Delsarte–Yudin bounds for 113 particles on the sphere S⁴ with the logarithmic repulsion −ln r

N = 113 classical particles lie on the unit sphere in ℝ⁵, and r is the chord between two. The energy E sums −ln r over all 6328 pairs, and E₀ is its minimum.

Bounds are rounded outwards (lower ones down, upper ones up). Gaps come from the printed bounds, and shares of the gap are rounded so that they add up.

With t = x·y = 1 − r²/2, a pair has f(t) = −½ ln(2 − 2t). The zonal polynomials of S⁴ are P₁ = t, P₂ = (5t² − 1)/4, P₃ = (7t³ − 3t)/4, P₄ = (21t⁴ − 14t² + 1)/8, P₅ = (33t⁵ − 30t³ + 5t)/8, P₆ = (429t⁶ − 495t⁴ + 135t² − 5)/64, … By the addition theorem, each structure factor S_k = 1 + (2/113) Σ_pairs P_k(t) is a sum of squares. For h = Σ c_k P_k,
E = 6384.5 c₀ − 56.5 h(1) + Σ_pairs (f − h) + 56.5 Σ_(k≥1) c_k S_k,
so E₀ ≥ 6384.5 c₀ − 56.5 h(1) if h ≤ f and c₁, c₂, … ≥ 0.

Where should h touch f? The uniform moments are ⟨t^j⟩ = 0, 1/5, 0, 3/35, 0, 1/21, 0, 1/33, 0, … If S₁ to S_m vanished, a particle's 112 partners would have Σ t^j = 113⟨t^j⟩ − 1 = −1, 108/5, −1, 304/35, −1, 92/21, −1, 80/33, −1, … up to j = m. Rule m, the Gauss or Radau quadrature for these sums, puts w partners at each root t of a polynomial. As f's derivatives are nonnegative, its Hermite interpolant there is an h ≤ f. Each has c_k ≥ 0, and proves E₀ ≥ 56.5 Σ w f. The last column is the rule's own 1 + Σ w P_(m+1)(t), which no real configuration can make negative. All entries are calculated from the unrounded t and w.
m | polynomial | t (w) | f(t) | lower bound | S_(m+1)
1 | 112t + 1 | −0.009 (112) | −0.3510 | −2222 | −27
2 | (t + 1)(555t − 103) | −1 (18.38), 0.186 (93.62) | −0.6931, −0.2439 | −2010 | −29
3 | 535t² + 20t − 103 | −0.458 (54.76), 0.420 (57.24) | −0.5351, −0.07380 | −1894.0 | −12
4 | (t + 1)(721t² − 166t − 103) | −1 (5.36), −0.280 (63.33), 0.510 (43.3) | −0.6931, −0.4700, 0.01033 | −1866.6 | −12
5 | 651t³ + 70t² − 259t − 10 | −0.668 (24.53), −0.038 (58.07), 0.599 (29.41) | −0.6025, −0.3654, 0.1106 | −1849.99 | −5.6
6 | (t + 1)(1743t³ − 301t² − 581t + 43) | −1 (2.01), −0.536 (33.62), 0.072 (52.45), 0.636 (23.93) | −0.6931, −0.5610, −0.3090, 0.1586 | −1845.52 | −4.7
7 | 1323t⁴ + 420t³ − 742t² − 140t + 43 | −0.792 (10.67), −0.360 (37.33), 0.173 (43.9), 0.661 (20.1) | −0.6381, −0.5002, −0.2517, 0.1941 | −1843.559 | −0.72
8 | (t + 1)(1419t⁴ + 324t³ − 774t² − 108t + 43) | −1 (0.44), −0.749 (12.57), −0.328 (36.85), 0.186 (42.43), 0.663 (19.71) | −0.6931, −0.6260, −0.4886, −0.2438, 0.1976 | −1843.433 | 3.9
At m = 9, 264t⁵ + 1155t⁴ + 180t³ − 630t² − 100t + 35 has a root outside (−1, 1). Rule 8 has S₁₀ = 5.1, S₁₁ = −3.0, S₁₂ = −0.60, S₁₃ = 1.7, S₁₄ = 1.4.

For an explicit h of degree 5, round the nodes to −0.7, −0.7, 0, 0, 0.6, 0.6 (doubled where h is tangent). Calculated unrounded and shown to 6 decimals, f's divided differences are
order 0: −0.611888, −0.611888, −0.346574, −0.346574, 0.111572, 0.111572
order 1: 0.294118, 0.37902, 0.5, 0.763576, 1.25
order 2: 0.121289, 0.172828, 0.439293, 0.810707
order 3: 0.073627, 0.204973, 0.619024
order 4: 0.101035, 0.318501
order 5: 0.167282
h = −0.611888 + 0.294118(t + 0.7) + 0.121289(t + 0.7)² + 0.073627(t + 0.7)²t + 0.101035(t + 0.7)²t² + 0.167282(t + 0.7)²t²(t − 0.6)
= −0.346574 + 0.5t + 0.224694t² + 0.156527t³ + 0.23486t⁴ + 0.167282t⁵
= −0.281504 + 0.606912 P₁ + 0.305014 P₂ + 0.176344 P₃ + 0.089471 P₄ + 0.040553 P₅.
Here f − h = (t + 0.7)²t²(t − 0.6)² f⁽⁶⁾(ξ)/720 ≥ 0, h(1) = 0.93679 and E₀ ≥ −1850.2.

Rule 8 violates S₁₁ ≥ 0. Linear programs go further, with h ≤ f proved in interval arithmetic.
degree | k > 8 held at S_k ≈ 0 | nearest shells t (w) with w ≥ 0.01, uncertified | lower bound | next S_k ≤ −0.002 (k ≤ 26) | seconds
11 | 11 | −0.258 (30.27), 0.2 (40.19), 0.665 (19.41) | −1843.358 | S₁₂ = −1.6 | 0.04
12 | 11, 12 | −0.162 (22.49), 0.214 (37.37), 0.666 (19.19) | −1843.320 | S₁₃ = −1.3 | 0.07
13 | 11, 12, 13 | −0.024 (19.94), 0.244 (30.89), 0.669 (18.76) | −1843.235 | S₁₈ = −0.086 | 0.06
18 | 11, 12, 13, 18 | −0.028 (19.97), 0.244 (31.1), 0.669 (18.77) | −1843.235 | S₂₁ = −0.17 | 0.09
26 | 11, 12, 13, 21 | −0.024 (19.64), 0.244 (30.98), 0.669 (18.76) | −1843.234 | – | 0.1

The best of 516 numerical descents has, numerically, 113 inequivalent sites, with t from −0.94 to 0.760. Its verified energy gives −1843.234 ≤ E₀ ≤ −1842.651. Random positions average −1749.57, so the correlation energy (the amount that the upper bound saves) is 93.08. Relative to the correlation energy, the gap is 408% at degree 1, 180% at 2, 55% at 3, 26% at 4, 7.9% at 5, 3.1% at 6, 0.98% at 7, 0.84% at 8, 0.76% at 11, 0.72% at 12, 0.63% at 13, 0.63% at 18 and 0.63% at 26.

Of the remaining gap of 0.583, Σ (f − h) supplies 61.2% (all shares are uncertified, and from unrounded values). Here the trial's pairs are assigned to the relaxed optimum's nearest shell in t:
r | partners, relaxed | partners, trial | share of gap
0.814 | 18.8 | 19.65 | 49.3%
1.230 | 31.0 | 29.31 | 6.3%
1.431 | 19.6 | 19.61 | 0.3%
1.602 | 3.66 | 11.47 | under 0.1%
1.661 | 24.8 | 16.27 | 0.1%
1.809 | 8.20 | 9.95 | 0.3%
1.918 | 5.93 | 5.75 | 4.9%
The S_k supply 38.8%, with 8.8% from those that the next table leaves out. Forbidding P_k at degree 26 adds the last column to the relative gap. A 0 means zero within the solvers' tolerance.
k | c_k | relaxed S_k | trial S_k | share of gap | loss
1 | 0.614 | 0 | 0 | 0% | 1800%
2 | 0.322 | 0 | 2.3×10⁻⁵ | 0.1% | 339%
6 | 0.0318 | 0 | 0.011 | 3.5% | 6.4%
7 | 0.0112 | 0 | 0.056 | 6.1% | 1.9%
8 | 0 | 0.43 | 1.3 | 0% | 0
9 | 0 | 4.1 | 3.2 | 0% | 0
10 | 0 | 2.3 | 1.5 | 0% | 0
11 | 0.00282 | 0 | 0.50 | 13.7% | 0.18%
13 | 0.00141 | 0 | 0.48 | 6.6% | 0.090%

No slack term can exceed the gap, so a ground state has every r ≥ 0.2 (by interval bounds on the last f − h; the trial's least is 0.693) and S₁ ≤ 0.583/(56.5c₁) ≤ 0.017, or |Σx| ≤ 1.4.